TM gap above band 4 of a rectangular photonic crystal of round rods, with plane group pm

Light in the plane of an infinite crystal obeys −∇²E = (2πν)² εE, for the field perpendicular to the plane, where ν is 1 over the vacuum wavelength. The cell is spanned by perpendicular vectors of lengths 1 and 0.8. With centres in fractional coordinates, ε = 12 in discs of radius 0.08 centred at (1/4, 0.45) and (3/4, 0.45); ε = 12 in a disc of radius 0.05 centred at (1/2, 0.85); and ε = 2 elsewhere. Bound max ν₄(k) and min ν₅(k) over the Brillouin zone.

Bounds, including that on |k|, are rounded outwards (lower ones down, upper ones up). So are the percentages that bound gap/midgap, which come from the printed bounds on ν.

Wave vectors are listed in the reciprocal basis, so exp(2πi G·r) is periodic for integers G = (h, j), and |G|² = h² + 1.5625j². The discs fill f = 2×π×0.08²/0.8 ≈ 0.05027 and π×0.05²/0.8 ≈ 0.009817 of the cell. So ε has mean 2.601 and Fourier coefficients 10 × Σ f F S, where F = 2J₁(x)/x at x = 2π|G| × radius, and S is the mean of exp(−2πi G·r) over the centres. These are the first few, with each entry calculated from unrounded values:

G | G² | x | F | S | coefficient
(1, 0) | 1 | 0.50, 0.31 | 0.969, 0.988 | 0, −1 | −0.097
(0, 1) | 1.5625 | 0.63, 0.39 | 0.951, 0.981 | −0.951 − 0.309i, 0.588 + 0.809i | −0.398 − 0.070i
(1, 1) | 2.5625 | 0.80, 0.50 | 0.921, 0.969 | 0, −0.588 − 0.809i | −0.056 − 0.077i
(2, 0) | 4 | 1.01, 0.63 | 0.879, 0.951 | −1, 1 | −0.348
(2, 1) | 5.5625 | 1.19, 0.74 | 0.834, 0.933 | 0.951 + 0.309i, 0.588 + 0.809i | 0.453 + 0.204i
(0, 2) | 6.25 | 1.26, 0.79 | 0.815, 0.925 | 0.809 + 0.588i, −0.309 + 0.951i | 0.303 + 0.327i
(1, 2) | 7.25 | 1.35, 0.85 | 0.788, 0.913 | 0, 0.309 − 0.951i | 0.028 − 0.085i

Write [g] for a function's matrix in the kept plane waves. Ritz's method, with [ε], gives upper bounds. By Cauchy–Schwarz, multiplication by a positive g is at least the operator that is [1/g]⁻¹ on those waves and 0 on the rest. Apply that to g = c − ε, with a constant c > 12. The omitted waves then decouple and see ε = c. So replacing [ε] by c − [1/g]⁻¹ gives lower bounds, so long as each omitted wave has |k + G|² ≥ cν².

Symmetry and time reversal leave 1/4 of the zone, a quadrilateral with corners Γ = (0, 0), X = (1/2, 0), Y = (0, 1/2) and S = (1/2, 1/2). There |k| ≤ 0.8004, so c = (least omitted |G| − 0.8004)²/0.95², rounded down, serves up to ν = 0.95. Where a coarse search puts the edges:

waves | next G² | c | ν₄ at Y | ν₅ at Y | time
15 | 6.25 | 3.2 | ≤ 0.762, no lower bound | ≤ 0.812, no lower bound | 3 ms
47 | 18.0625 | 13.1 | [0.655, 0.751] | [0.724, 0.809] | 9 ms
133 | 55.0625 | 48.5 | [0.7387, 0.7447] | [0.8027, 0.8057] | 88 ms
353 | 140.5625 | 135 | [0.74254, 0.74352] | [0.80457, 0.80514] | 0.98 s

With 353 waves, the symmetry points and corners have:

k | vacuum ν² | ν₄ | ν₅
Γ | 0, 1 (×2), 25/16 (×2) | [0.696, 0.698] | [0.840, 0.842]
X | 1/4 (×2), 29/16 (×4) | [0.730, 0.732] | [0.888, 0.890]
Y | 0.39 (×2), 1.39 (×4) | [0.742, 0.744] | [0.804, 0.806]
S | 0.64 (×4), 2.64 (×4) | [0.561, 0.562] | [0.883, 0.885]

The quadratic form is convex in k. So on a triangle, the top Ritz value in the centre's four lowest states is greatest at a corner, and bounds ν₄ from above. Five triangles give ν₄ ≤ 0.7792:

corners | its ν there
Γ, Y, (1/4, 1/4) | 0.7488, 0.7704, 0.7238
Γ, X, (1/4, 1/4) | 0.7344, 0.7718, 0.7106
(1/4, 1/4), Y, S | 0.7104, 0.7792, 0.5735
(1/4, 1/4), X, (1/2, 1/4) | 0.6989, 0.7699, 0.6672
(1/4, 1/4), (1/2, 1/4), S | 0.7149, 0.6605, 0.5720

For ν₅, take the lower-bound form, replace it by its tangent in k at the centre, and add a large penalty, of rank four, on its own four lowest states there. The least eigenvalue is then at most ν₅², and concave in k, so it's least at a corner. Five triangles give ν₅ ≥ 0.7585:

corners | its ν there
Γ, (0, 1/4), (1/4, 1/4) | 0.7977, 0.8505, 0.8027
Γ, X, S | 0.7645, 0.8475, 0.7585
(0, 1/4), Y, (1/4, 1/4) | 0.8400, 0.7703, 0.8226
(1/4, 1/4), Y, (1/4, 1/2) | 0.8274, 0.7696, 0.8154
(1/4, 1/4), (1/4, 1/2), S | 0.8106, 0.8244, 0.8722

Now bisect the worst cell repeatedly, each half keeping its parent's bound if that is better.

triangles | max ν₄ ≤ | min ν₅ ≥ | gap/midgap ≥ | time
2 + 2 | 0.7993 | 0.7368 | not proved | 0.8 s
5 + 5 | 0.7792 | 0.7585 | not proved | 2.1 s
20 + 20 | 0.7485 | 0.7998 | 6.6% | 9.3 s
80 + 80 | 0.7436 | 0.8014 | 7.4% | 37 s

So 0.7436 < ν < 0.8014 has no TM mode. Conversely ν₄ ≥ 0.74254 at Y and ν₅ ≤ 0.8021 at (1/16, 1/2), which encloses both edges and limits the ratio to 7.8%. Before rounding, the cutoff's uncertainty in those two levels makes up nearly all of the enclosures' combined width. Those two Ritz states hold 29% and 11% of their electric energy where ε = 12.

TE modes fill this gap: band 4 runs from below 0.549 at S to above 0.885 at X.

With 147 waves and other sizes:

radius | max ν₄ | min ν₅
0.065, 0.035 | [0.779, 0.789] | [0.817, 0.821]
0.075, 0.045 | [0.750, 0.760] | [0.805, 0.810]
0.085, 0.055 | [0.722, 0.730] | [0.789, 0.795]
0.095, 0.065 | [0.701, 0.705] | [0.767, 0.774]

Raising ε anywhere lowers every frequency, so 0.76 < ν < 0.789 stays free of TM modes even if each radius errs independently by up to 0.005.